Contact forces on a line: energy bounds for AAB, ABB and AABB with masses 6 : 1

Particles on a continuous line, at zero total momentum, have H = Σpᵢ²/2mᵢ − Σgᵢⱼ δ(xᵢ − xⱼ), with ħ = 1, masses m_A = 6 and m_B = 1, and couplings g_AA = 3, g_AB = 3 and g_BB = −1. Like particles are bosons. Bound the bottom E of the spectrum of AAB, ABB and AABB, and test its stability.

Bounds given as decimals are rounded outwards (lower ones down, upper ones up), and decimal values of ε down. Percentages come from the printed numbers.

Pairs. If the kinetic energy is shared out as Σaᵢⱼpᵢⱼ², with pᵢⱼ conjugate to xᵢ − xⱼ, each attractive pair contributes at least −g²/4a. With μ the reduced mass, the naive a = 1/[2μ(N − 1)], for N particles, drops the pairs' overall motion, and Hall and Post's a = (mᵢ + mⱼ)/(2μΣm) does not. Their optimized version also mixes spectators' momenta into each pᵢⱼ (particles are numbered alphabetically). Percentages are gaps to the best upper bound, relative to its size.
For AAB, the attractive pairs AA and AB get a = (1/12, 7/24) and E ≥ −27 + 2 × (−54/7) = −297/7 (58%), or a = (2/13, 49/156) and E ≥ −117/8 + 2 × (−351/49) ≥ −28.96 (7.9%). With p₁₂ = (p₁ − p₂)/2 and p₁₃ = (p₁ − p₃)/2 + (3/8)p₂, the shares can be a = (0.1570, 0.3081), rounded down, and E ≥ −28.94 (7.8%).
For ABB, the attractive pairs AB get a = 7/24 and E ≥ 2 × (−54/7) = −108/7 (136%), or a = 49/96 and E ≥ 2 × (−216/49) = −432/49 (35%). With p₁₂ = (p₁ − p₂)/2 + (161/376)p₃, the shares can be a = 0.5803, rounded down, and E ≥ −7.755 (19%).
For AABB, the attractive pairs AA and AB get a = (1/18, 7/36) and E ≥ −81/2 + 4 × (−81/7) = −1215/14 (128%), or a = (1/7, 7/24) and E ≥ −63/4 + 4 × (−54/7) = −1305/28 (22%). With p₁₂ = (p₁ − p₂)/2 and p₁₃ = (p₁ − p₃)/2 + (147/386)p₂ + (78/193)p₄, the shares can be a = (0.14929, 0.30575), rounded down, and E ≥ −44.51 (17%).

Orderings. Cut space into the orderings of the particles, and split each contact's g into shares y and y′ for the two orderings that meet there. In one ordering, give the particles numbers u that step up by y from left to right. Completing the squares |∂ᵢΨ + 2mᵢuᵢΨ|², with Σmu shifted to 0, absorbs those shares and leaves the energy ε = −2[Σmu² − (Σmu)²/Σm], so E ≥ min ε. One choice is y = g/2. Another is Barta's, 2mᵢuᵢ = −∂ᵢ ln ψ for ψ = exp(−Σκᵢⱼ|xᵢ − xⱼ|) with κ = μg, and then ε is ψ's local energy. Mirror images are counted together.
For AAB, κ = 9 (AA) and 18/7 (AB).
ordering | ε for y = g/2 | 2mu from ψ | its ε
AAB | −297/13 | −81/7, 45/7, 36/7 | −2727/98
ABA | −54 | −81/7, 0, 81/7 | −2187/98
Halving is limited by ABA, where u = (0, 3/2, 3) and E ≥ −2[225/4 − (39/2)²/13] = −54 (101%). Barta's choice is limited by AAB, and gives E ≥ −2727/98 (3.6%).
For ABB, κ = 18/7 (AB) and −1/2 (BB).
ordering | ε for y = g/2 | 2mu from ψ | its ε
ABB | −79/16 | −36/7, 43/14, 29/14 | −9.067
BAB | −9 | −29/14, 0, 29/14 | −4.291
Halving is limited by BAB, where u = (0, 3/2, 3) and E ≥ −2[45/2 − 12²/8] = −9 (38%). Barta's choice is limited by ABB, and gives E ≥ −9.067 (39%).
For AABB, κ = 9 (AA), 18/7 (AB) and −1/2 (BB).
ordering | ε for y = g/2 | 2mu from ψ | its ε
AABB | −769/28 | −99/7, 27/7, 79/14, 65/14 | −1249/28
ABAB | −495/7 | −99/7, 1/2, 9, 65/14 | −961/28
ABBA | −151/4 | −99/7, 1/2, −1/2, 99/7 | −33.59
BAAB | −135/4 | −65/14, −9, 9, 65/14 | −35.06
Halving is limited by ABAB, where u = (0, 3/2, 3, 9/2) and E ≥ −2[153/2 − 24²/14] = −495/7 (86%). Barta's choice is limited by AABB, and gives E ≥ −1249/28 (17%).

Best shares. Maximizing min ε, with y + y′ ≥ g at each contact, is a convex problem, whose solution is rounded here. The last column compares its multipliers with the orderings' probabilities in the best one-term trial state, each rounded so that they add up to 1. For AAB:
ordering | y | ε | probability
AAB | 1.5, 1.942 | −26.88 | 0.836 / 0.828
ABA | 1.058, 1.058 | −26.87 | 0.164 / 0.172
So E ≥ −26.88, and with six decimals in y, E ≥ −26.877 (0.11%, 0.05 s).
For ABB:
ordering | y | ε | probability
ABB | 1.71, −0.5 | −6.645 | 0.541 / 0.484
BAB | 1.29, 1.29 | −6.657 | 0.459 / 0.516
So E ≥ −6.657, and with six decimals in y, E ≥ −6.651 (1.8%, 0.01 s).
For AABB:
ordering | y | ε | probability
AABB | 1.5, 2.171, −0.5 | −38.22 | 0.380 / 0.350
ABAB | 1.265, 0.829, 1.492 | −38.22 | 0.233 / 0.245
ABBA | 1.508, −0.5, 1.508 | −38.24 | 0.036 / 0.041
BAAB | 1.735, 1.5, 1.735 | −38.21 | 0.351 / 0.364
So E ≥ −38.24, and with six decimals in y, E ≥ −38.21 (0.32%, 0.02 s).

Upper bounds. The state exp(−Σ c × gap between neighbours) is continuous if each rate c depends only on the two groups that the gap separates, and an ordering then has weight Π1/c, as does its mirror image.
For AAB, ψ has c = 81/7 (A|AB) and 36/7 (B|AA), and the weighted mean of its ε gives E ≤ −26.82. Rates (12, 5) give −26.827, and a sum of six such terms gives −26.848 (0.2 s).
For ABB, ψ has c = 36/7 (A|BB) and 29/14 (B|AB), and the weighted mean of its unrounded ε gives E ≤ −6.421. Rates (4.9, 2.3) give −6.507, and a sum of six such terms gives −6.532 (0.2 s).
For AABB, ψ has c = 99/7 (A|ABB), 65/14 (B|AAB), 72/7 (AA|BB) and 191/14 (AB|AB), and the weighted mean of its unrounded ε gives E ≤ −37.96. Rates (14, 4.7, 9.8, 14) give −38.04, and a sum of six such terms gives −38.09 (3.1 s).

Result. The same method bounds the fragments, whose energies are the break-up thresholds. For AAB, −26.877 ≤ E ≤ −26.848. The thresholds obey E(AA) ≥ −27/2 and E(AB) ≥ −27/7, so AAB is stable by at least 13. For ABB, −6.651 ≤ E ≤ −6.532. The thresholds obey E(AB) ≥ −27/7 and E(BB) ≥ 0, so ABB is stable by at least 2.6. For AABB, −38.21 ≤ E ≤ −38.09. The thresholds obey E(AAB) ≥ −26.88, E(BB) + E(AA) ≥ −13.50, E(AB) + E(AB) ≥ −7.72 and E(ABB) ≥ −6.66, so AABB is stable by at least 11.